Using the spin of an open shell in a 2-RDM bound: 5 electrons in 5 orbitals of H₂B···CH₃···H with C 2.01 Å from B and 1.48 Å from H8

The reacting complex H₂B···CH₃···H, with C 2.01 Å from B and 1.48 Å from H8, in a straight line. Bond lengths in Å: C–H4 1.08. We keep 5 electrons in 5 localized ROHF/def2-SVP orbitals of the doublet, and freeze the other 12. Filled in the mean field: 1 = σ(C–H4), 2 = σ(B–C–H8). Half filled: 3 = sp(B) + s(H8). Empty: 4 = σ*(B–C–H8), 5 = σ*(C–H4).

H = Σ h_pq E_pq + ½ Σ (pq|rs)(E_pq E_rs − δ_qr E_ps), where E_pq = a_p†a_q + b_p†b_q, and a and b annihilate up and down electrons. Our bounds are for this finite model, defined by these rounded integrals, with h_pq = h_qp, (pq|rs) = (qp|rs) = (rs|pq) and all others zero. Repulsion integrals under 8 were replaced by their mean field. All energies are in millihartree.
h11 = −2452, h22 = −1965, h33 = −1447, h44 = −1459, h55 = −1530, h12 = −23, h13 = 85, h15 = −151, h23 = 18, h24 = 293, h25 = 4, h34 = 34, h35 = −24, h45 = −7
(11|11) = 683, (11|22) = 399, (11|33) = 304, (11|44) = 415, (11|55) = 628, (22|22) = 433, (22|33) = 350, (22|44) = 439, (22|55) = 386, (33|33) = 381, (33|44) = 341, (33|55) = 292, (44|44) = 483, (44|55) = 411, (55|55) = 632
(12|12) = 33, (13|13) = 17, (14|14) = 20, (15|15) = 146, (23|23) = 102, (24|24) = 104, (25|25) = 13, (34|34) = 85, (35|35) = 9, (45|45) = 21
(11|12) = 10, (11|13) = −66, (11|15) = 8, (11|23) = 8, (11|24) = −111, (11|34) = −17, (11|35) = 16, (22|15) = 66, (22|23) = 20, (22|24) = −58, (33|12) = −16, (33|13) = 15, (33|15) = 25, (33|23) = −52, (33|24) = 11, (33|34) = −51, (33|35) = −10, (33|45) = 10, (44|12) = 14, (44|14) = −8, (44|15) = 89, (44|23) = 39, (44|24) = −75, (44|34) = 14, (55|13) = −59, (55|23) = 9, (55|24) = −115, (55|34) = −17, (55|35) = 21
(12|14) = −19, (12|23) = 34, (12|25) = 14, (12|34) = 26, (12|45) = −21, (13|15) = 9, (13|23) = −8, (13|24) = 17, (14|25) = −14, (14|45) = 18, (15|24) = −51, (15|35) = −27, (23|34) = 87, (23|35) = 9, (23|45) = −15, (24|34) = 24, (25|45) = −15, (34|35) = 8, (34|45) = −12

How cheaply can we narrow the window on the energy E of the lowest doublet, and how much comes from its spin alone? The variational 2-RDM (two-electron reduced density matrix) lower bound, or bootstrap, is a semidefinite program. Its unknowns are the one- and two-body moments (expectation values), and it minimizes ⟨H⟩ under conditions that the true state meets. The moments that it finds, the minimizer, need not be those of any state. They can be taken real, and averaged over spin rotations. For an open shell, averaging over rotations makes the program smaller but the bound weaker. We start with the sum rules ⟨N⟩ = 5, ⟨E_pq N⟩ = 5⟨E_pq⟩ and ⟨S²⟩ = ¾, and with ⟨O†O⟩ ≥ 0 for every O that removes two electrons (the P condition), adds two (Q) or moves one (G). Our plan from the start is to take the state with Sz = S in place of the average over rotations. In the first step we compare that with some cheap conditions, and then we set a target for the gap. At each later step we try further conditions, going on to larger ones, up to a limit, if none gains much. We shortlist them by their results, and from that list keep the cheapest that meets the target, or else the cheapest that gains at least nine tenths as much as the best.

For orbital 1, say, α1 = a1†a1, β1 = b1†b1, α1′ = 1 − α1, n1 = E11, m1 = 2 − n1, S1 is its spin, and s1 and d1 project on single and double occupation. A configuration lists the number of electrons in each orbital. The upper bound comes from a trial state, here the lowest doublet eigenvector, at −6495.043. Its main configurations, with their weights rounded down, are 22100 94.0%, 21110 3.3%, 20120 0.99%, 02102 0.61%, 22010 0.32%, 11111 0.24%. Numbers are computed in floating point unless they are called proved. Proved bounds are rounded outwards. Unproved energies and gains can be off by 1 in their last digit, as we round them so that they add up. Working uses the printed numbers, an expectation value given without working uses the unrounded moments, and a 0 may be a small number rounded.

Step 1. P, Q and G give −6502.155, which leaves a gap of 7.112. We show a few of the moments, rounded, in units of 10⁻⁴. We mostly pick ones that differ a lot from the trial state's, or that a test below depends on.
moment | meaning | trial state | minimizer
d4 | σ*(B–C–H8) doubly occupied | 107 | 194
d5 | σ*(C–H4) doubly occupied | 70 | 94
S1·S3 | spin correlation of σ(C–H4) and orbital 3 | −2 | 39
S2·S5 | spin correlation of σ(B–C–H8) and σ*(C–H4) | 6 | 33
S3·S5 | spin correlation of orbital 3 and σ*(C–H4) | −1 | 46
E42² | a pair from σ(B–C–H8) to σ*(B–C–H8) | −1955 | −2309
E51E42 | electrons from σ(C–H4) to σ*(C–H4) and from σ(B–C–H8) to σ*(B–C–H8) | 831 | 1159
Against the trial state, the minimizer changes the terms of H that move no electrons by +6.25. Among the others, it saves most on moving two electrons from σ(C–H4) and σ(B–C–H8) to σ*(B–C–H8) and σ*(C–H4) (−4.05), then a pair from σ(B–C–H8) to σ*(B–C–H8) (−3.68), then a pair from σ(C–H4) to σ*(C–H4) (−2.32).

In this step we search separately for inequalities that involve the total spin, and reserve up to two numbered tests for them, even if other kinds of test promise more. To find the other numbered tests, we scan thousands of simple inequalities and equations at the minimizer, and pick a few that it breaks, favouring short ones with a large estimated gain.

(1) While σ*(C–H4) holds one electron, the other orbitals have spin 0 or 1, to make ½ in all. Then S5·S = ½(S² + S5² − (S − S5)²) is ¾ or −¼. So S5·S ≤ ¾ s5.
⟨S5·S⟩ = ⟨¾ s5 + S1·S5 + S2·S5 + S3·S5 + S4·S5⟩ = ¾(32) + (−18) + 33 + 46 + (−16) = 69
⟨¾ s5 − S5·S⟩ = ¾(32) − 69 = −45, which is impossible. The trial state gives 19.1. Mixing in 45/64.1 ≈ 70% of the trial state would repair it, so alone it can close at most that much of the gap.

(2) Let T = S1 + S5, the spin of σ(C–H4) and σ*(C–H4), and R = S − T. They must couple to spin ½, so T·S = ½(S² + T² − R²) is 0 if T² = 0, and otherwise has these ranges: T² = ¾, −¼ to ¾; T² = 2, −½ to 1. So T² − T·S ≥ 0.
⟨T·R⟩ = ⟨S1·S2 + S1·S3 + S1·S4 + S2·S5 + S3·S5 + S4·S5⟩ = −17 + 39 + 23 + 33 + 46 + (−16) = 108
With T·S = T² + T·R, ⟨T² − T·S⟩ = ⟨−T·R⟩ = −108, which is impossible. The trial state gives 14.9.

(3) W = S1·S5 − 3 S3·S5 vanishes unless σ*(C–H4) has an unpaired electron. If only orbital 1 has one too, W ≥ −¾, and if only 3 has, W ≥ −¾. If both have, W is −½ in the quartet and ½ ± ½√13 in the doublets. So, rounding down, W ≥ −(11/8) s5.
⟨(11/8) s5 + S1·S5 − 3 S3·S5⟩ = (11/8)(32) + (−18) − 3(46) = −112, which is impossible. The trial state gives 27.6.

Erdahl's T1 condition is ⟨O†O + OO†⟩ ≥ 0 for any sum O of products of three annihilators. The three-body terms cancel. T2 is like T1, but for products of a creator followed by two annihilators. Braces limit O to some orbitals. Doublet or quartet limits O to that spin. We can ask that a few orbitals have a positive reduced density matrix, with only the electron numbers and spins that the other orbitals can complete. Its higher moments are new unknowns, shared with any other condition on those orbitals.
A condition's cost is its number of Lagrange multipliers: one for an equation or inequality, and r(r + 1)/2 for each spin block with r rows, which makes 1000 for P, Q and G. Its least eigenvalue is that of its matrix at the current minimizer, in the moments' units, with a row for each distinct product of operators. Its gain is the rise in the bound when we add it and solve again. A density matrix has a row for each allowed state. Higher moments are chosen to make the least eigenvalue as large as possible, even where kept conditions share them.
Instead of averaging over rotations, we can take the member |ψ⟩ of the multiplet with Sz = S. Its up and down moments are then separate unknowns, the sum rules say that N↑ − 3, N↓ − 2 and S₊ = Σ a_p†b_p annihilate it, and each block has one change in Sz instead of one spin.
To search for good orbitals for a type of condition, we estimate the gains of many choices, solve with up to three of the most promising, and list the best. Other candidates may just take the orbitals of a numbered test. In all we solve with 13 conditions, and list 8.
condition | cost | least eigenvalue | gain
(2) alone | 1 | – | 1.198
(1) alone | 1 | – | 0.303
T1 on {2,3,4} | 37 | −46 | 2.313
quartet T2 on {2,3,4} | 45 | −76 | 1.722
quartet T1 | 55 | −40 | 2.238
density matrix of {1,3,5} | 103 | −5.9 | 1.176
density matrix of {2,3,4} | 103 | −5.5 | 2.480
P, Q and G for Sz = S | 2795 | – | 5.212
Taking Sz = S gains most in this table, but we put a low cap on the others' cost. Adding all of T1 instead would gain 6.338 at a cost of 875. As planned, we take Sz = S from now on, and the gap falls to 1.900. We set a target of 0.15.

Step 2. The unit is now 10⁻⁵.
moment | meaning | trial state | minimizer
m1m2 | holes in σ(C–H4) times holes in σ(B–C–H8) | 360 | 1035
m2n5 | holes in σ(B–C–H8) times electrons in σ*(C–H4) | 369 | 1026
α1 − β1 | spin density of σ(C–H4) | 52 | 112
α3 − β3 | spin density of orbital 3 | 94851 | 94679
E41E52 | electrons from σ(C–H4) to σ*(B–C–H8) and from σ(B–C–H8) to σ*(C–H4) | −92 | 1583

The negative eigenvalues of the whole T1 matrix, over spin orbitals, add up to −3378 in those units, with most weight on products of the orbitals 145 (13%), 125 (11%), 124 (8%) and 234 (8%). Those of T2 add up to −15876, led by 4†15 (4%), 4†24 (4%), 2†15 (4%) and 1†15 (4%).

(4) In a doublet, the spins of σ(C–H4) and σ*(C–H4) are correlated equally along every axis, since S1·S5 − 3 S1z S5z has spin 2, which can't couple ½ to ½.
⟨S1·S5 − 3 S1z S5z⟩ = ⟨½ α1′α5 − ½ β1′α5 − ½ α1′β5 − a1†b5†b1a5 + ½ β1′β5⟩ = ½(857) − ½(830) − ½(786) − 88 + ½(890) = −22.5, which is impossible.

(5) X = β1′ + α3 − α2′ − β5 takes integer values, so X(X − 1) ≥ 0.
⟨½X(X − 1)⟩ = ⟨α2′ + β5 − β1′α2′ + β1′α3 − β1′β5 − α2′α3 + α2′β5 − α3β5⟩ = 1717 + 897 − 235 + 736 − 890 − 1675 + 143 − 715 = −22, which is impossible. The trial state gives 37. So alone it can close at most 22/59 ≈ 37% of the gap.

Three sets in braces give the orbitals for each of O's three factors. Spin-resolved P, Q and G count only the part of O|ψ⟩ whose spin equals its Sz = M ≥ 0. With O′ = [S₊, O] and O″ = [S₊, O′], its squared norm is ⟨O†O⟩ − ⟨O′†O′⟩/(2M + 2) + ⟨O″†O″⟩/(2(2M + 2)(2M + 3)). The quadrupole sum rules say that all two-body operators of spin 2 have zero expectation in a doublet. A triangle inequality says that the probabilities of an occupation pattern on three spin orbitals and of its opposite have a nonnegative sum.
We solve with 13 conditions, and list 10.
condition | cost | least eigenvalue | gain
(5) alone | 1 | – | 0.007
(5) for every choice of orbitals | 30 | – | 0.007
quadrupole sum rules | 55 | – | 0.222
T1 on {1,3,5} | 92 | −75 | 0.145
T2 on {2,4}†{1,5}{1,5} | 116 | −131 | 0.263
spin-resolved Q | 380 | −223 | 0.091
spin-resolved P | 380 | −261 | 0.122
T1 on {4,5}{1,2,5}{1,4,5} | 440 | −145 | 0.631
all triangle inequalities | 480 | −30 | 0.007
spin-resolved G | 1600 | −303 | 0.528
We keep T1 on {4,5}{1,2,5}{1,4,5}, and the gap falls to 1.269.

Step 3. The unit is now 10⁻⁴.
moment | meaning | trial state | minimizer
m1m2 | holes in σ(C–H4) times holes in σ(B–C–H8) | 36 | 93
m2n5 | holes in σ(B–C–H8) times electrons in σ*(C–H4) | 37 | 94
α1 − β1 | spin density of σ(C–H4) | 5 | 16
α3 − β3 | spin density of orbital 3 | 9485 | 9470
E51E42 | electrons from σ(C–H4) to σ*(C–H4) and from σ(B–C–H8) to σ*(B–C–H8) | 831 | 905

The negative eigenvalues of T1 add up to −271, led by 245 (9%), 234 (9%), 125 (9%) and 135 (8%). Those of T2 add up to −1263, led by 4†24 (4%), 4†15 (4%), 4†34 (3%) and 2†15 (3%).

(6) In a doublet, the spins of orbital 3 and σ*(C–H4) are correlated equally along every axis, since 3 S3z S5z − S3·S5 has spin 2, which can't couple ½ to ½.
⟨3 S3z S5z − S3·S5⟩ = ⟨½ α3α5 − ½ β3α5 − ½ α3β5 + a3†b5†b3a5 + ½ β3β5⟩ = ½(68) − ½(31) − ½(67) + 0 + ½(20) = −5, which is impossible.

We solve with 9 conditions, and list 7.
condition | cost | least eigenvalue | gain
quadrupole sum rules | 55 | – | 0.170
T1 on {1,3,5} | 92 | −6.9 | 0.111
T2 on {1,5}†{3}{2,3,4} | 230 | −7.9 | 0.028
spin-resolved Q | 380 | −29 | 0.105
spin-resolved P | 380 | −21 | 0.098
T1 on {1,4}{2,3}{1,2,3,4} | 440 | −8.8 | 0.277
spin-resolved G | 1600 | −35 | 0.367
We keep spin-resolved G, and the gap falls to 0.902.

Step 4. The unit is now 10⁻⁵.
moment | meaning | trial state | minimizer
m1m2 | holes in σ(C–H4) times holes in σ(B–C–H8) | 360 | 648
m2n5 | holes in σ(B–C–H8) times electrons in σ*(C–H4) | 369 | 662
α1 − β1 | spin density of σ(C–H4) | 52 | 101
α3 − β3 | spin density of orbital 3 | 94851 | 94784
E41E52 | electrons from σ(C–H4) to σ*(B–C–H8) and from σ(B–C–H8) to σ*(C–H4) | −92 | 403
Against the trial state, the minimizer changes the terms of H that move no electrons by +1.42. Among the others, it saves most on moving two electrons from σ(C–H4) and σ(B–C–H8) to σ*(B–C–H8) and σ*(C–H4) (−0.55), then a pair from σ(C–H4) to σ*(C–H4) (−0.30), then a pair from σ(B–C–H8) to σ*(B–C–H8) (−0.26).

The negative eigenvalues of T1 add up to −1519, led by 125 (11%), 145 (10%), 135 (8%) and 234 (8%). Those of T2 add up to −6380, led by 4†15 (6%), 2†15 (6%), 3†15 (4%) and 1†15 (4%).

(7) In a doublet, the spins of σ(B–C–H8) and orbital 3 are correlated equally along every axis, since S2·S3 − 3 S2z S3z has spin 2, which can't couple ½ to ½.
⟨S2·S3 − 3 S2z S3z⟩ = ⟨½ α2′α3 − ½ β2′α3 − ½ α2′β3 − a2†b3†b2a3 + ½ β2′β3⟩ = ½(1637) − ½(2003) − ½(64) − 1039 + ½(2469) = −19.5, which is impossible.

T2′ extends T2 by letting each of its two squares add its own single annihilators, on any of the same orbitals, to O.
We solve with 18 conditions, and list 12.
condition | cost | least eigenvalue | gain
quadrupole sum rules | 55 | – | 0.093
T1 on {1,3,5} | 92 | −51 | 0.073
spin-resolved P | 380 | −12 | 0.012
spin-resolved Q | 380 | −14 | 0.016
T2 on {1,2,3,4}†{1,5}{1,5} | 440 | −24 | 0.020
T1 on {1,5}{1,2,5}{2,3,5} | 440 | −62 | 0.173
T1 on {1,4}{2,3}{1,2,3,4} | 440 | −51 | 0.122
all triangle inequalities | 480 | 9.4 | 0.000
T1 on {1,3,4,5} | 620 | −74 | 0.249
density matrices of {1,2,4}, {1,2,5}, {1,3,5} and {2,3,4} | 820 | – | 0.342
T2 on {1,2,5}†{1}{1,3,4,5} | 1020 | −38 | 0.067
T2′ on {2,3,4}†{5}{1,3,5} | 1034 | −35 | 0.054
The last addition has cut the gain of spin-resolved P from 0.098 to 0.012. We keep the density matrices of {1,2,4}, {1,2,5}, {1,3,5} and {2,3,4}, and the gap falls to 0.560.

Step 5.
moment | meaning | trial state | minimizer
m1n4 | holes in σ(C–H4) times electrons in σ*(B–C–H8) | 401 | 584
n4n5 | electrons in σ*(B–C–H8) times electrons in σ*(C–H4) | 340 | 535
α1 − β1 | spin density of σ(C–H4) | 52 | 70
α3 − β3 | spin density of orbital 3 | 94851 | 94789
E41E52 | electrons from σ(C–H4) to σ*(B–C–H8) and from σ(B–C–H8) to σ*(C–H4) | −92 | 411

The negative eigenvalues of T1 add up to −1000, led by 125 (14%), 145 (10%), 124 (10%) and 234 (8%). Those of T2 add up to −4249, led by 4†15 (5%), 2†15 (4%), 4†24 (4%) and 1†12 (3%).

(8) In a doublet, the spins of σ(B–C–H8) and σ*(B–C–H8) are correlated equally along every axis, since 3 S2z S4z − S2·S4 has spin 2, which can't couple ½ to ½.
⟨3 S2z S4z − S2·S4⟩ = ⟨−½ α2′α4 + ½ β2′α4 + ½ α2′β4 + a2†b4†b2a4 − ½ β2′β4⟩ = −½(1634) + ½(3356) + ½(1053) + (−469) − ½(1860) = −11.5, which is impossible.

We solve with 8 conditions, and list 6.
condition | cost | least eigenvalue | gain
quadrupole sum rules | 55 | – | 0.090
spin-resolved P | 380 | −14 | 0.004
spin-resolved Q | 380 | −13 | 0.015
T1 on {1,2,3,4} | 620 | −30 | 0.108
T2 on {2,3,4}†{1,5}{3,5} | 1020 | −44 | 0.049
T1 on {2,5}{2,4,5}{1,3,4,5} | 1048 | −55 | 0.182
We keep T1 on {2,5}{2,4,5}{1,3,4,5}, and the gap falls to 0.378.

Step 6.
moment | meaning | trial state | minimizer
m1n4 | holes in σ(C–H4) times electrons in σ*(B–C–H8) | 401 | 513
n4n5 | electrons in σ*(B–C–H8) times electrons in σ*(C–H4) | 340 | 461
α2 − β2 | spin density of σ(B–C–H8) | 2671 | 2686
α3 − β3 | spin density of orbital 3 | 94851 | 94797
E41E52 | electrons from σ(C–H4) to σ*(B–C–H8) and from σ(B–C–H8) to σ*(C–H4) | −92 | 255

The negative eigenvalues of T1 add up to −509, led by 125 (11%), 124 (10%), 145 (7%) and 335 (6%). Those of T2 add up to −2274, led by 4†15 (5%), 4†24 (4%), 2†15 (3%) and 2†24 (3%).

(9) In a doublet, the spins of orbital 3 and σ*(B–C–H8) are correlated equally along every axis, since S3·S4 − 3 S3z S4z has spin 2, which can't couple ½ to ½.
⟨S3·S4 − 3 S3z S4z⟩ = ⟨−½ α3α4 + ½ β3α4 + ½ α3β4 − a3†b4†b3a4 − ½ β3β4⟩ = −½(1652) + ½(2268) + ½(1789) − 1195 − ½(25) = −5, which is impossible.

We solve with 14 conditions, and list 10.
condition | cost | least eigenvalue | gain
quadrupole sum rules | 55 | – | 0.040
density matrix of {1,3,4} | 205 | – | 0.014
T1 on {2,3}{3,4}{1,3,4} | 326 | −12 | 0.012
spin-resolved P | 380 | −9.9 | 0.006
spin-resolved Q | 380 | −5.8 | 0.012
all triangle inequalities | 480 | 13 | 0.000
T1 on {1,2,3,4} | 620 | −18 | 0.048
T2 on {1,3,5}†{2,3}{3,4} | 1020 | −4.1 | 0.000
T2 on {1,3,4,5}†{2,3,4}{2,3,4} | 2508 | −16 | 0.009
all of T1 | 2660 | −44 | 0.279
We keep all of T1, and the gap falls to 0.099.

That meets the target. All three spin-resolved conditions and the quadrupole sum rules, in place of our additions, would leave 1.151. Leaving out each addition in turn would lose 0.000, 0.018, 0.005, 0.000 and 0.279. So spin-resolved G, the costliest that the target can spare, could now be dropped, which would save 1600 and leave a gap of 0.117. For comparison, P, Q and G for Sz = S would leave 0.124 with all of T1 at a cost of 2660, or 0.013 with all of T2′ at a cost of 36960.

For the conditions that we kept, the Lagrange multipliers write H as a constant plus terms with nonnegative expectation values (a sum-of-squares certificate, too long to print). Rounding them and the trial state, checking in exact arithmetic and rounding the result outwards proves −6495.143 ≤ E ≤ −6495.043.
Evaluating the certificate in the trial state shows where the remaining gap is, rounded so as to add up: 0.001 in P, 0.009 in Q, 0.010 in G, 0.052 in spin-resolved G, 0.003 in the density matrices of {1,2,4}, {1,2,5}, {1,3,5} and {2,3,4} and 0.024 in all of T1. The other conditions have under 0.001 each.